Size consistency of a 2-RDM bound: the π electrons of the cation [CH2+]C=[SiH][SiH3] with its Si4–H11 bond stretched to 3.15 Å, far from 5 electrons in 4 orbitals of the radical CC=[N]

A. The cation C₂H₇Si₂⁺ (SMILES [CH2+]C=[SiH][SiH3], with its heavy atoms numbered from the left), with its Si4–H11 bond stretched from 1.47 to 3.15 Å. Bond lengths in Å: C1–C2 1.33. We keep 2 electrons in 3 localized RHF/cc-pVDZ orbitals, and freeze the other 44. Filled in the mean field: 1 = π(C1–C2). Empty: 2 = p(Si3), 3 = π*(C1–C2).

B. The radical C₂H₄N (SMILES CC=[N], with its heavy atoms numbered from the left). Its heavy atoms lie in the xy plane. Bond lengths in Å: C2–N 1.22. We keep 5 electrons in 4 localized ROHF/6-31G orbitals of the doublet, and freeze the other 18. Filled in the mean field: 4 = sp(N), 5 = πz(C2–N). Half filled: 6 = p(N). Empty: 7 = πz*(C2–N).

H = Σ h_pq E_pq + ½ Σ (pq|rs)(E_pq E_rs − δ_qr E_ps), where E_pq = a_p†a_q + b_p†b_q, and a and b annihilate up and down electrons. Our bounds are for this finite model, defined by these rounded integrals, with h_pq = h_qp, (pq|rs) = (qp|rs) = (rs|pq) and all others zero. All energies are in millihartree.
h11 = −994, h22 = −592, h33 = −691, h44 = −2874, h55 = −2348, h66 = −2510, h77 = −1984, h12 = 59, h13 = 22, h23 = 45, h46 = −2, h57 = 464
(11|11) = 418, (11|22) = 244, (11|33) = 437, (22|22) = 351, (22|33) = 223, (33|33) = 509, (44|44) = 764, (44|55) = 479, (44|66) = 606, (44|77) = 485, (55|55) = 504, (55|66) = 477, (55|77) = 511, (66|66) = 624, (66|77) = 477, (77|77) = 546
(12|12) = 33, (13|13) = 120, (23|23) = 14, (45|45) = 47, (46|46) = 89, (47|47) = 56, (56|56) = 18, (57|57) = 158, (67|67) = 16
(11|12) = −59, (11|13) = −22, (11|23) = 16, (22|12) = 32, (22|13) = −36, (22|23) = 8, (33|12) = −74, (33|13) = 27, (33|23) = 4, (44|57) = −176, (55|46) = 1, (55|57) = −40, (66|46) = 1, (66|57) = −128, (77|57) = −14
(12|13) = 1, (12|23) = −6, (13|23) = −39, (45|47) = −49, (56|67) = −16

A and B are so far apart that they don't interact, but we treat them as one system, so N = 7. Does the error of a lower bound add over the two, and how cheaply can we bound the energy E of the lowest doublet to within 0.15, using no density matrix that covers a whole molecule? The variational 2-RDM (two-electron reduced density matrix) lower bound, or bootstrap, is a semidefinite program. Its unknowns are the one- and two-body moments (expectation values), and it minimizes ⟨H⟩ under conditions that the true state meets. The moments that it finds, the minimizer, need not be those of any state. They can be taken real, and averaged over spin rotations, the changes of orbitals' signs that leave H unchanged and a common phase of A's orbitals. For an open shell, averaging over rotations makes the program smaller but the bound weaker. We start with the sum rules ⟨N⟩ = 7, ⟨E_pq N⟩ = 7⟨E_pq⟩ and ⟨S²⟩ = ¾, and with ⟨O†O⟩ ≥ 0 for every O that removes two electrons (the P condition), adds two (Q) or moves one (G). At each step we try further conditions, going on to larger ones, up to a limit, if none gains much. We shortlist them by their results, and from that list keep the cheapest that meets the target, or else the cheapest that gains at least nine tenths as much as the best.

For orbital 1, say, n1 = E11, m1 = 2 − n1, q1 = n1 − 1, S1 is its spin, and z1, s1 and d1 project on zero, single and double occupation. A configuration lists the number of electrons in each orbital. The upper bound comes from a trial state, here the lowest doublet eigenvector, at −9431.500. Its main configurations, with their weights rounded down, are 2002210 92.4%, 2002012 3.5%, 0022210 2.7%, 2002111 0.64%, 0202210 0.14%, 2000212 0.12%. Numbers are computed in floating point unless they are called proved. Proved bounds are rounded outwards. Unproved energies and gains can be off by 1 in their last digit, as we round them so that they add up. Working uses the printed numbers, an expectation value given without working uses the unrounded moments, and a 0 may be a small number rounded.

The best way to share the electrons is A with 2 electrons and spin 0, at −1592.051, and B with 5 electrons and spin ½, at −7839.449. On each alone, P, Q and G leave gaps of 0.000 and 1.187, which add up to 1.187. H has no terms that link A and B, so equally good minimizers can differ in the moments that do, and a difference or violation there may cost no energy.

Step 1. P, Q and G give −9435.678, which leaves a gap of 4.178. We show a few of the moments, rounded, in units of 10⁻⁴. We mostly pick ones that differ a lot from the trial state's, or that a test below depends on.
moment | meaning | trial state | minimizer
n2 | electrons in p(Si3) of A | 41 | 394
s6 | p(N) of B singly occupied | 10000 | 9802
z5 | πz(C2–N) of B empty | 364 | 393
m1n2 | holes in π(C1–C2) of A times electrons in p(Si3) of A | 77 | 392
m1n3 | holes in π(C1–C2) of A times electrons in π*(C1–C2) of A | 1186 | 1229
S5·S6 | spin correlation of πz(C2–N) of B and p(N) of B | −22 | 86
E75 | an electron from πz(C2–N) of B to πz*(C2–N) of B | 167 | 155
Against the trial state, the minimizer changes the terms of H that move no electrons by +9.56. Among the others, it saves most on moving an electron from πz(C2–N) of B to πz*(C2–N) of B (−3.67), then a pair from sp(N) of B to πz*(C2–N) of B (−3.43), then an electron from p(Si3) of A to π*(C1–C2) of A (−2.56).

From the trial state to the minimizer, A's mean number of electrons goes 2.0000 → 2.0429, its variance 0.0000 → 0.0073 and its squared spin 0.0000 → 0.0269. A's energy changes by −10.923, and B's by +6.745.

To find the numbered tests, we scan thousands of simple inequalities at the minimizer, and pick a few that it breaks, favouring short ones with a large estimated gain.

(1) X = n2 + n3 − m1, the electrons in molecule A less 2, takes integer values, so X² ≥ X.
⟨X⟩ = ⟨n2 + n3 − m1⟩ = 394 + 729 − 695 = 428
⟨X²⟩ = ⟨m1 + n2 + n3 + 2 z1 + 2 d2 + 2 d3 − 2 m1n2 − 2 m1n3 + 2 n2n3⟩ = 695 + 394 + 729 + 2(342) + 2(51) + 2(297) − 2(392) − 2(1229) + 2(67) = 90
⟨½X(X − 1)⟩ = ½(90) − ½(428) = −169, which is impossible. The trial state gives 0.

(2) The spin of p(N) of B can couple to πz(C2–N) of B only while that holds one electron, and S5·S6 is −¾ in a singlet and ¼ in a triplet. So S5·S6 ≤ ¼ s5.
⟨¼ s5 − S5·S6⟩ = ¼(159) − 86 ≈ −46, which is impossible. The trial state gives 38. Mixing in 46/84 ≈ 55% of the trial state would repair it, so alone it can close at most that much of the gap.

Erdahl's T1 condition is ⟨O†O + OO†⟩ ≥ 0 for any sum O of products of three annihilators. The three-body terms cancel. T2 is like T1, but for products of a creator followed by two annihilators. T2′ extends T2 by letting each of its two squares add its own single annihilators, on any of the same orbitals, to O. Braces limit O to some orbitals. Three sets in braces give the orbitals for each of O's three factors.
A condition's cost is its number of Lagrange multipliers: one for an equation or inequality, and r(r + 1)/2 for each spin block with r rows, which makes 3724 for P, Q and G. Its least eigenvalue is that of its matrix at the current minimizer, in the moments' units, with a row for each distinct product of operators. Its gain is the rise in the bound when we add it and solve again.
We usually include T1 or T2 on one whole molecule, drawn at random. To search for good orbitals for another condition, we estimate the gains of many choices, solve with up to three of the most promising, and list the best. Other candidates may just take the orbitals of a numbered test. In all we solve with 17 conditions, and list 10.
condition | cost | least eigenvalue | gain
(1) alone | 1 | – | 2.102
(2) alone | 1 | – | 0.065
(1) for every choice of orbitals | 35 | – | 2.102
T1 on {1,2,3} | 37 | −69 | 1.865
T2 on {6,7} | 39 | −47 | 0.139
(2) for every choice of orbitals | 42 | – | 0.093
T2 on {5,7}†{6}{5,6,7} | 65 | −227 | 2.511
T2′ on {6,7} | 81 | −47 | 0.140
T1 on {6,7}{4,5,6}{5,6,7} | 146 | −181 | 2.526
T1 on {4,5,6,7} | 220 | −182 | 2.897
We keep T1 on {4,5,6,7}, and the gap falls to 1.281.

Step 2.
moment | meaning | trial state | minimizer
m1m5 | holes in π(C1–C2) of A times holes in πz(C2–N) of B | 51 | 565
m1n2 | holes in π(C1–C2) of A times electrons in p(Si3) of A | 77 | 256
m1n7 | holes in π(C1–C2) of A times electrons in πz*(C2–N) of B | 52 | 516
m4n7 | holes in sp(N) of B times electrons in πz*(C2–N) of B | 51 | 99
E75 | an electron from πz(C2–N) of B to πz*(C2–N) of B | 167 | 160

A's mean number of electrons goes 2.0000 → 2.0214, its variance 0.0000 → 0.0036 and its squared spin 0.0000 → 0.0118. A's energy changes by −5.7313, and B's by +4.4507.

(3) An odd number of electrons in molecule B leaves a net spin. With Y = m4 + m5 − q6 − n7 and T = S4 − S5 − S6 − S7, Y + 2Tz is odd, so its square is at least 1, and averaging over rotations gives 3Y² + 4T² ≥ 3.
⟨Y²⟩ = ⟨1 + m4 + m5 + n7 + 2 z4 + 2 z5 − s6 + 2 d7 + 2 m4m5 − 2 m4q6 − 2 m4n7 − 2 m5q6 − 2 m5n7 + 2 q6n7⟩ = 10000 + 58 + 886 + 821 + 2(29) + 2(381) − 9875 + 2(384) + 2(20) − 2(34) − 2(99) − 2(28) − 2(1537) + 2(−41) = 40
⟨T²⟩ = ⟨¾ s4 + ¾ s5 + ¾ s6 + ¾ s7 − 2 S4·S5 − 2 S4·S6 − 2 S4·S7 + 2 S5·S6 + 2 S5·S7 + 2 S6·S7⟩ = ¾(0) + ¾(123) + ¾(9875) + ¾(53) − 2(1) − 2(6) − 2(0) + 2(−30) + 2(5) + 2(−50) ≈ 7374
⟨3Y² + 4T² − 3⟩ = 3(40) + 4(7374) − 30000 = −384, which is impossible. The trial state gives 0.

(4) X = n2 + n3 + m4 − m1 takes integer values, so X² ≥ X.
⟨X⟩ = ⟨n2 + n3 + m4 − m1⟩ = 218 + 658 + 58 − 662 = 272
⟨X²⟩ = ⟨m1 + n2 + n3 + m4 + 2 z1 + 2 d2 + 2 d3 + 2 z4 − 2 m1n2 − 2 m1n3 − 2 m1m4 + 2 n2n3 + 2 n2m4 + 2 n3m4⟩ = 662 + 218 + 658 + 58 + 2(326) + 2(36) + 2(293) + 2(29) − 2(256) − 2(1203) − 2(47) + 2(55) + 2(8) + 2(41) = 160
⟨½X(X − 1)⟩ = ½(160) − ½(272) = −56, which is impossible. The trial state gives 12.6. So alone it can close at most 56/68.6 ≈ 82% of the gap.

Doublet or quartet limits O to that spin.
We solve with 14 conditions, and list 8.
condition | cost | least eigenvalue | gain
(4) alone | 1 | – | 0.111
(3) alone | 1 | – | 0.282
T1 on {1,3}{2,3}{2,3} | 22 | −33 | 0.715
T1 on {1,2,3} | 37 | −37 | 0.823
T2 on {1,3} | 39 | −5.0 | 0.051
T2′ on {1,3} | 81 | −5.4 | 0.052
quartet T2 on {1,2,3}†{1,3,6}{2,3,6} | 171 | −16 | 0.178
T2 on {4,5,6,7} | 2380 | −19 | 0.465
We keep T1 on {1,2,3}, and the gap falls to 0.458.

Step 3.
moment | meaning | trial state | minimizer
d7 | πz*(C2–N) of B doubly occupied | 376 | 385
z4 | sp(N) of B empty | 13 | 17
m1n7 | holes in π(C1–C2) of A times electrons in πz*(C2–N) of B | 52 | 633
n3n7 | electrons in π*(C1–C2) of A times electrons in πz*(C2–N) of B | 49 | 566
E75 | an electron from πz(C2–N) of B to πz*(C2–N) of B | 167 | 175

A's mean number of electrons goes 2.0000 → 2.0015, its variance 0.0000 → 0.0001 and its squared spin 0.0000 → 0.0022. A's energy changes by −0.2629, and B's by −0.1955.

(5) An odd number of electrons in p(N) of B leaves a net spin. With Y = q6 and T = 2 S4 − S6, Y + 2Tz is odd, so 3Y² + 4T² ≥ 3.
⟨Y²⟩ = ⟨1 − s6⟩ = 10000 − 9980 = 20
⟨T²⟩ = ⟨3 s4 + ¾ s6 − 4 S4·S6⟩ = 3(0) + ¾(9980) − 4(5) = 7465
⟨3Y² + 4T² − 3⟩ = 3(20) + 4(7465) − 30000 = −80, which is impossible. The trial state gives 1.8.

(6) W = 3 S6·S7 − 5 S5·S7 vanishes unless πz*(C2–N) of B has an unpaired electron. If only orbital 6 has one too, W ≥ −9/4, and if only 5 has, W ≥ −5/4. If both have, W is −½ in the quartet and −3 or 4 in the doublets. So W ≥ −3 s7.
⟨3 s7 + 3 S6·S7 − 5 S5·S7⟩ = 3(69) + 3(−55) − 5(16) = −38, which is impossible. The trial state gives 0.

We can ask that a few orbitals have a positive reduced density matrix, with only the electron numbers and spins that the other orbitals can complete. Its higher moments are new unknowns, shared with any other condition on those orbitals. A density matrix has a row for each allowed state. Higher moments are chosen to make the least eigenvalue as large as possible, even where kept conditions share them.
We solve with 16 conditions, and list 10.
condition | cost | least eigenvalue | gain
(5) alone | 1 | – | 0.026
(6) alone | 1 | – | 0.056
density matrix of {4,6} | 15 | −2.7 | 0.068
T1 on {1,3}{2,3}{2,3} | 22 | 0 | 0.000
T2 on {4,6} | 39 | −7.1 | 0.057
T1 on {1,2}{5,7}{5,7} | 39 | −24 | 0.001
quartet T2 on {5,6,7} | 45 | −11 | 0.139
quartet T2 on {5,7}†{2,6,7}{5,6,7} | 78 | −11 | 0.139
T2′ on {4,6} | 81 | −7.1 | 0.057
(6) for every choice of orbitals | 210 | – | 0.106
The last addition has cut the gain of T1 on {1,3}{2,3}{2,3} from 0.715 to 0.000. We keep quartet T2 on {5,6,7}, and the gap falls to 0.319.

Step 4.
moment | meaning | trial state | minimizer
z4 | sp(N) of B empty | 13 | 18
m1m5 | holes in π(C1–C2) of A times holes in πz(C2–N) of B | 51 | 471
m1n7 | holes in π(C1–C2) of A times electrons in πz*(C2–N) of B | 52 | 487
S4·S6 | spin correlation of sp(N) of B and p(N) of B | 0 | 7
E74² | a pair from sp(N) of B to πz*(C2–N) of B | −695 | −826
Against the trial state, the minimizer changes the terms of H that move no electrons by +0.35. Among the others, it saves most on moving a pair from sp(N) of B to πz*(C2–N) of B (−0.74).

A's mean number of electrons goes 2.0000 → 2.0008, its variance 0.0000 → 0.0001 and its squared spin 0.0000 → 0.0011. A's energy changes by −0.141, and B's by −0.178.

(7) The spin of p(N) of B can couple to sp(N) of B only while that holds one electron. So S4·S6 ≤ ¼ s4.
⟨¼ s4 − S4·S6⟩ = ¼(3) − 7 = −6.25, which is impossible. The trial state gives 0.

(8) W = S3·S4 − 3 S4·S6 vanishes unless sp(N) of B has an unpaired electron. If only orbital 3 has one too, W ≥ −¾, and if only 6 has, W ≥ −¾. If both have, W is −½ in the quartet and ½ ± ½√13 in the doublets. So, rounding down, W ≥ −(11/8) s4.
⟨(11/8) s4 + S3·S4 − 3 S4·S6⟩ = (11/8)(3) + 0 − 3(7) ≈ −16.9, which is impossible. The trial state gives 0.2.

We solve with 13 conditions, and list 8.
condition | cost | least eigenvalue | gain
(7) alone | 1 | – | 0.083
(7) for every choice of orbitals | 42 | – | 0.084
quartet T2 on {1,2,3} | 45 | −0.15 | 0.000
T2 on {5,7}†{6}{5,7} | 46 | −12 | 0.159
T2′ on {4,6} | 81 | −7.9 | 0.076
(8) for every choice of orbitals | 210 | – | 0.065
quartet T2 on {2,3,5,7}†{2,6,7}{5,6,7} | 300 | −2.8 | 0.000
T1 on {5,6,7}{5,6,7}{1,2,6,7} | 379 | −5.9 | 0.000
The last addition has raised the gain of T2′ on {4,6} from 0.057 to 0.076. We keep T2 on {5,7}†{6}{5,7}, and the gap falls to 0.160.

Step 5. The unit is now 10⁻⁵.
moment | meaning | trial state | minimizer
q6 | excess electrons in p(N) of B | 1 | −28
m1m5 | holes in π(C1–C2) of A times holes in πz(C2–N) of B | 507 | 3906
m1n7 | holes in π(C1–C2) of A times electrons in πz*(C2–N) of B | 523 | 4131
n2q6 | electrons in p(Si3) of A times excess electrons in p(N) of B | 0 | 226
E74² | a pair from sp(N) of B to πz*(C2–N) of B | −6948 | −7543

A's mean number of electrons goes 2.0000 → 2.0010, its variance 0.0000 → 0.0000 and its squared spin 0.0000 → 0.0014. A's energy changes by −0.170, and B's by +0.010.

(9) An orbital that is empty or doubly occupied acts as a spin ½ (Anderson's pseudospin), which adding a pair flips. W = ¼[(n2 − 1)(n6 − 1) + (E26² + E62²)] is a product of the pseudospins of p(Si3) of A and p(N) of B. It is ¼ or −¾ if neither is singly occupied, and otherwise 0. So W ≤ ¼(1 − s6).
⟨¼(1 − s6) − W⟩ = ⟨¼ + ¼ q6 − ¼ s6 − ¼ n2q6 − ½ E26²⟩ = 25000 + ¼(−28) − ¼(99903) − ¼(226) − ½(0) ≈ −39, which is impossible. The trial state gives 0.7.

We solve with 12 conditions, and list 8.
condition | cost | least eigenvalue | gain
density matrix of {2,6} | 15 | −20 | 0.002
T2 on {2,4}†{6}{4,6} | 24 | −80 | 0.063
T2 on {4,6} | 39 | −78 | 0.063
T1 on {1,2}{5,7}{5,7} | 39 | −234 | 0.000
(7) for every choice of orbitals | 42 | – | 0.073
(9) for every choice of orbitals | 42 | – | 0.002
T1 on {1,2,5,7} | 220 | −234 | 0.000
quartet T2 on {1,2,3,7}†{2,5,7}{3,5,7} | 300 | −158 | 0.000
We keep T2 on {2,4}†{6}{4,6}, and the gap falls to 0.097.

In place of our additions, the density matrices of {1,2,3} and {4,5,6,7} would treat each molecule exactly, cost 1048 and leave 0.000. Since H conserves A's number of electrons, we could also fix it with further sum rules, and take the least of the bounds for all possible numbers. For those nearest the trial state's, P, Q and G alone then give −8704.354 for 1, −9433.128 for 2 and −9197.125 for 3.

Our five additions cost 372, and meet the target. Leaving out each addition in turn would lose 0.149, 0.811, 0.000, 0.148 and 0.063. So quartet T2 on {5,6,7}, the costliest that the target can spare, could now be dropped, which would save 45 and leave a gap of 0.097. For comparison, P, Q and G would leave 0.457 with all of T1 at a cost of 6958, or 0.000 with all of T2′ at a cost of 74781.

For the member of the multiplet with Sz = S, which S₊ annihilates, instead of the average over rotations, P, Q and G alone would cost 10675 and leave an energy gap of 1.611.

For the conditions that we kept, the Lagrange multipliers write H as a constant plus terms with nonnegative expectation values (a sum-of-squares certificate, too long to print). Rounding them and the trial state, checking in exact arithmetic and rounding the result outwards proves −9431.598 ≤ E ≤ −9431.500.
Evaluating the certificate in the trial state shows where the remaining gap is, rounded so as to add up: 0.030 in P, 0.001 in Q, 0.037 in G, 0.014 in T1 on {4,5,6,7}, 0.014 in T2 on {5,7}†{6}{5,7} and 0.001 in T2 on {2,4}†{6}{4,6}. The other conditions have under 0.001 each.